Consistent marginals for the spin-2 Heisenberg J₁–J₂ chain with biquadratic exchange

Each site n ∈ ℤ has a spin Sₙ of length 2 (ħ = 1), and

H = Σₙ [Sₙ·Sₙ₊₁ + 0.75 Sₙ·Sₙ₊₂ + 0.5 (Sₙ·Sₙ₊₁)² + 0.375 (Sₙ·Sₙ₊₂)²].

Bound the ground-state energy per site, e, by requiring a cluster's density matrix to look translation invariant.

Gaps and percentages come from the printed, rounded numbers, unless stated otherwise.

On S₁…S₄, sharing each term equally among its copies gives

K = (1/3) (S₁·S₂ + S₂·S₃ + S₃·S₄) + (3/8) (S₁·S₃ + S₂·S₄) + (1/6) [(S₁·S₂)² + (S₂·S₃)² + (S₃·S₄)²] + (3/16) [(S₁·S₃)² + (S₂·S₄)²],

whose translates add up to H. The lowest sectors of K begin at 3.137 for total spin 0 (5 multiplets), 3.0195 for 1 (12), 3.476 for 2 (16) and 3.369 for 3 (17). So e ≥ 3.019 (bounds are verified and rounded outwards). Averaged over translations, the true state has the same reduced density matrix (marginal) on S₁S₂S₃ and S₂S₃S₄, and minimizing ⟨K⟩ under that condition raises the bound to 3.270. To see what matters, each row below requires one more operator to have the same mean on all its copies in the cluster. Each was picked for its gain and simplicity, from up to 13 tried at that step. Any last rows that gained almost nothing are left out.

operator | copies' means in the previous optimal density matrix | e ≥ | part of the full gain so far | lost if only this row is dropped (from unrounded values)
(Sₙ·Sₙ₊₁)³ | −26.15, −46.28, −26.15 | 3.094 | 30% | 54%
Sₙ·Sₙ₊₁ | −1.80, −1.43, −1.80 | 3.253 | 93% | 41%
{Sₙ₊₁·Sₙ, Sₙ·Sₙ₊₂} (anticommutator) | 3.62, 4.30 | 3.256 | 94% | 0.8%
{Sₙ·Sₙ₊₂, Sₙ₊₂·Sₙ₊₁} (anticommutator) | 4.24, 3.58 | 3.258 | 95% | 0.8%

The multipliers of these conditions add terms that cancel between translates. Rounded, they give the certificate

K′ = 0.046 S₁·S₂ + 0.907 S₂·S₃ + 0.047 S₃·S₄ + 0.375 S₁·S₃ + 0.375 S₂·S₄ + 0.167 (S₁·S₂)² + 0.166 (S₂·S₃)² + 0.167 (S₃·S₄)² + 0.1875 (S₁·S₃)² + 0.1875 (S₂·S₄)² + 0.014 (S₁·S₂)³ − 0.028 (S₂·S₃)³ + 0.014 (S₃·S₄)³ − 0.007 {S₂·S₁, S₁·S₃} + 0.007 {S₃·S₂, S₂·S₄} + 0.006 {S₁·S₃, S₃·S₂} − 0.006 {S₂·S₄, S₄·S₃}.

The lowest sectors of K′ begin at 3.276 for total spin 0, 3.255 for 1 and 3.263 for 2. So e ≥ 3.255. The last row's 3.258 uses the multipliers before rounding, and the full 3.270 uses all the conditions, in separate certificates.

Matrix-product states of bond dimension χ give e ≤ 5.170 (χ = 2), 4.618 (χ = 4), 4.200 (χ = 8), 4.122 (χ = 16) and 4.073 (χ = 32). The best product state found has 5.955, so the correlation energy is about 1.882. The table's three lower bounds impose no condition, equal means for the terms of H, and equal marginals. The gap from the third to 4.073 is given relative to the correlation energy.

cluster | states | no condition | terms of H | marginals | gap | time
S₁S₂S₃ | 125 | 2.569 | 2.569 | 2.569 | 80% | 0.1 s
S₁…S₄ | 625 | 3.019 | 3.180 | 3.270 | 43% | 0.4 s
S₁…S₅ | 3125 | 3.405 | 3.568 | 3.635 | 23% | 1 s

Hence 3.635 ≤ e ≤ 4.073. The lower bound comes from the marginals on S₁…S₅, by a separate certificate that is not printed. On S₁…S₅, operators outside H close 13% of the gap left at 3.568.

uncertified mean | optimum on 4 spins | on 5 | trial state
Sₙ·Sₙ₊₁ | −1.878 | −1.836 | −1.998
Sₙ·Sₙ₊₂ | −1.466 | −1.564 | −2.073
(Sₙ·Sₙ₊₁)² | 8.206 | 8.457 | 8.539
(Sₙ·Sₙ₊₂)² | 5.722 | 6.445 | 8.949
(Sₙ·Sₙ₊₁)³ | −37.140 | −40.111 | −37.794
{Sₙ₊₁·Sₙ, Sₙ·Sₙ₊₂} | 3.603 | 2.640 | 5.616
{Sₙ·Sₙ₊₂, Sₙ₊₂·Sₙ₊₁} | 3.603 | 2.640 | 5.616

The optimum has entropy 2.79 bits on S₁…S₄ but 4.38 on S₁S₂S₃, a drop that no translation-invariant state can have. On S₁…S₅ the drop is 2.3 bits.

With coefficient g on O = (Sₙ·Sₙ₊₂)², equal marginals within S₁…S₅ and freshly optimized trial states with χ ≤ 16 give:

g | e ≥ | e ≤ | product state | gap | ⟨O⟩ at the optimum | in the trial state
0.1875 | 1.819 | 1.972 | 3.789 | 8.4% | 15.533 | 13.725
0.375 | 3.635 | 4.122 | 5.955 | 27% | 6.445 | 9.283
0.5625 | 4.713 | 5.609 | 7.570 | 46% | 5.272 | 6.962
0.75 | 5.657 | 6.819 | 8.999 | 53% | 4.861 | 6.072
1.125 | 7.368 | 8.997 | 11.645 | 62% | 4.102 | 4.795